Bazley's bounds for two particles in a two-dimensional trap, with van der Waals repulsion

Two particles in ℝ² have H = ½(p₁² + p₂² + r₁² + r₂²) + V in oscillator units, with V = 300/r⁶ at distance r. E is the lowest level with relative angular momentum 2 (as for bosons) and an unexcited centre of mass.

Bounds are rounded outwards (lower ones down, upper ones up). Gaps come from the printed numbers.

Write the state as f(r) times the free r² exp(−r²/4). On f, H = 4 + K + V, and means ⟨…⟩ have the weight r⁵ exp(−r²/2). Here Krᵏ = k rᵏ − k(k + 4) rᵏ⁻², so Kr² = −12 + 2r². ⟨Krᵏ⟩ = 0 gives ⟨r²⟩ = 6, ⟨r⁴⟩ = 48, ⟨r⁶⟩ = 480, ⟨r⁸⟩ = 5760 and ⟨r¹⁰⟩ = 80640.

K has eigenfunctions f₀ = 1 and f₁ = 1 − (1/6)r², at 0 and 2, and ⟨f₁²⟩ = ⟨1 − (1/3)r² + (1/36)r⁴⟩ = 1 − 2 + 4/3 = 1/3. If P projects on the first n, Schwarz's inequality gives Bazley's V ≥ P(PV⁻¹P)⁻¹P. K plus this smaller operator is an n × n matrix with all other levels untouched, so its levels are lower bounds. V⁻¹ = r⁶/300 needs
⟨f₀|r⁶|f₀⟩ = ⟨r⁶⟩ = 480
⟨f₀|r⁶|f₁⟩ = ⟨r⁶ − (1/6)r⁸⟩ = 480 − 960 = −480
⟨f₁|r⁶|f₁⟩ = ⟨r⁶ − (1/3)r⁸ + (1/36)r¹⁰⟩ = 480 − 1920 + 2240 = 800.
Normalized, V⁻¹ ≈ [[1.600, −2.771], [−2.771, 8.000]], which is inverted before rounding.
n = 1 gives the level 300/480 ≈ 0.625 < 2, so E − 4 ≥ 0.625.
For n = 2, inverting and adding K gives [[1.56250, 0.54127], [0.54127, 2.31250]], with lowest eigenvalue 1.9375 − √(0.375² + 0.54127²) ≈ 1.279 < 4, so E − 4 ≥ 1.279.

Against the weight's r⁵, ⟨r⁻⁶⟩ diverges, so first-order theory gives no upper bound. Here are the bounds on E − 4, with gaps relative to V's shift of this level, about 1.42.
n | lower | below the final upper bound
1 | 0.625 | 56%
2 | 1.279 | 9.7%
4 | 1.386 | 2.2%
8 | 1.406 | 0.78%
16 | 1.41668 | 0.030%
32 | 1.417099 | 0.00092%
Inner projections and Rayleigh–Ritz on 24 powers of r, odd ones included and the trial ones starting at r (0.21 s), give 1.4171105 ≤ E − 4 ≤ 1.4171120. Altogether 5.4171105 ≤ E ≤ 5.4171120.